Lower bounds from spin-reflection positivity for a C₁₁H₁₁ radical with one square in the Pariser–Parr–Pople model

The molecule is C₁₁H₁₁, with the SMILES [CH2]C(=C)C1=C(C=C)C=C1C=C. Its 11 carbons, numbered in that order, have one π orbital each, and the 11 bonds are 1–2–3, 4–5–6–7, 8–9–10–11, 2–4, 4–9 and 5–8. The Hamiltonian is H = −t Σ hᵢⱼ + U Σ nᵢ↑nᵢ↓ + Σ Vᵢⱼ(nᵢ − 1)(nⱼ − 1), where hᵢⱼ = Σσ (c†ᵢσ cⱼσ + h.c.) hops along a bond. Here t = 2.4 eV and U = 8 eV. The geometry is idealized as flat, with bonds of 1.4 Å, regular rings, radial bonds from the rings and 120° angles in the chains; 1–2–4–5, 4–5–6–7 and 4–9–10–11 are trans. The last sum has each pair of atoms once. At r Å apart, Vᵢⱼ is the screened form U/(2√(1 + 0.6117r²)) rounded to 0.01 eV, which at the shortest distances gives 2.70 eV at 1.40 Å, 2.17 eV at 1.98 Å and 1.87 eV at 2.42 Å.

E(M) is the lowest energy of this finite lattice model with 11 π electrons and Sᶻ = M, that is, with total spin at least M. We certify these energies and the spin gap.

Bounds are rounded outwards (lower ones down, upper ones up), unless marked ≈. Differences and percentages come from the printed numbers.

Atoms 1, 3, 4, 6, 8 and 10 form one sublattice, against five in the other, and we start from half the difference, M = 1/2. Exchange particles and holes for the down spins, with a sign on one sublattice. A state becomes a 462×462 matrix W, indexed by the occupations a of six up electrons and b of six down holes. H acts as L(W) = TW + WT + D∘W, where T is the spinless hopping, ∘ multiplies entries, and D(a, b) = ½Σᵢⱼ Vᵢⱼ(aᵢ − bᵢ)(aⱼ − bⱼ) with Vᵢᵢ = 8 eV. Moving one electron from atom 1 to 2 costs D = 8 − 2.7 = 5.3 eV. The matrix V has no eigenvalue below 4.55 eV, so the cross term −a·Vb is minus a Gram matrix.

Replacing a Hermitian W by |W| can't raise that term and changes no other, so some lowest state has W₀ ⪰ 0 (Lieb). If W ≻ 0 and L(W) ⪰ eW, then E(1/2) tr(W₀W) = tr(W₀L(W)) ≥ e tr(W₀W). This matrix form of Barta's bound needs only 462×462 factorizations for 213,444 amplitudes. The Hückel levels are ±5.827, ±3.716, ±3.394, ±2.019 and 0 (three times) eV. W = 1 has L(W) = 2T, so the lowest six give e ≈ 2×(−14.956) = −29.912 eV. The best determinant found gives −17.74207 eV and a converged Lanczos vector −19.24843 eV. Errors below are measured from the latter, as shares of the correlation energy between the two, 1.50636 eV.

The matrix exp(−βT) is a projected spin-density-wave state, and multiplying its entries by exp(−gD), a Jastrow factor, keeps it positive (β and g are in 1/eV). With tr W² = 1 and δ = 10⁻⁷ added to the diagonal, the largest e and the Rayleigh quotient bracket E(1/2) (a dash is below −100):

β | g = 0 | g = 0.02 | g = 0.05 | g = 0.07 | g = 0.1
0.2 | [−21.7, −16.2] | [−21.8, −15.6] | [−22.5, −14.5] | [−23.0, −13.7] | [−23.7, −12.4]
0.4 | [–, −18.0] | [−54, −18.36] | [−20.7, −18.34] | [−20.6, −18.0] | [−21.3, −17.2]
0.5 | [–, −17.8] | [−81, −18.43] | [−24.9, −18.75] | [−20.3, −18.66] | [−20.8, −18.1]
1 | [–, −16.9] | [–, −17.8] | [−49, −18.68] | [−35, −18.95] | [−27.6, −18.90]
2 | [–, −16.4] | [–, −17.4] | [−77, −18.42] | [−62, −18.77] | [−55, −18.83]
5 | [–, −16.4] | [–, −17.3] | [–, −18.38] | [–, −18.74] | [–, −18.81]

The best lower bound here, at β = 0.5 and g = 0.07, errs by 70%, and the best upper bound, at β = 1 and g = 0.07, by 20%. The latter state's own lower bound is worse than that of W = 1. Lanczos vectors grown from W = 1 needn't be positive, so δ is tuned for their lower bounds.

steps | least eigenvalue of W | δ | E(1/2) ≥ | error | E(1/2) ≤ | error
4 | −0.02 | 0.1 | −23.53 | 284% | −16.409 | 188%
8 | −0.009 | 0.1 | −21.54 | 152% | −18.978 | 18%
12 | −0.001 | 0.01 | −21.90 | 176% | −19.198 | 3.3%
16 | −6×10⁻⁴ | 0.01 | −22.43 | 211% | −19.219 | 2.0%
24 | −3×10⁻⁴ | 0.003 | −20.07 | 55% | −19.2427 | 0.38%
32 | −2×10⁻⁴ | 0.001 | −21.45 | 146% | −19.24796 | 0.031%

After 97 Lanczos steps, W's eigenvalues begin 0.723, 0.458, 0.255, 0.180 and 0.160. With δ = 10⁻⁹ it proves −19.24845 ≤ E(1/2) ≤ −19.24843 eV, in 3.3 s. Other sectors go the same way.

M | size of W | free electrons | E(M) ≥ | E(M) ≤ | E(M) − E(M − 1)
1/2 | 462 | −29.912 | −19.2485 | −19.2484 | –
3/2 | 330 | −29.912 | −18.9877 | −18.9876 | [0.2607, 0.2609]
5/2 | 165 | −25.874 | −16.4668 | −16.4667 | [2.5208, 2.5210]
7/2 | 55 | −19.086 | −12.2657 | −12.2656 | [4.2010, 4.2012]
9/2 | 11 | −11.654 | −7.5210 | −7.5209 | [4.7446, 4.7448]
11/2 | 1 | 0.000 | 0.0000 | 0.0000 | [7.5209, 7.5210]

So the ground state is a doublet, and the lowest state of higher spin is 0.2607 to 0.2609 eV above it, against 0.000 eV for free electrons.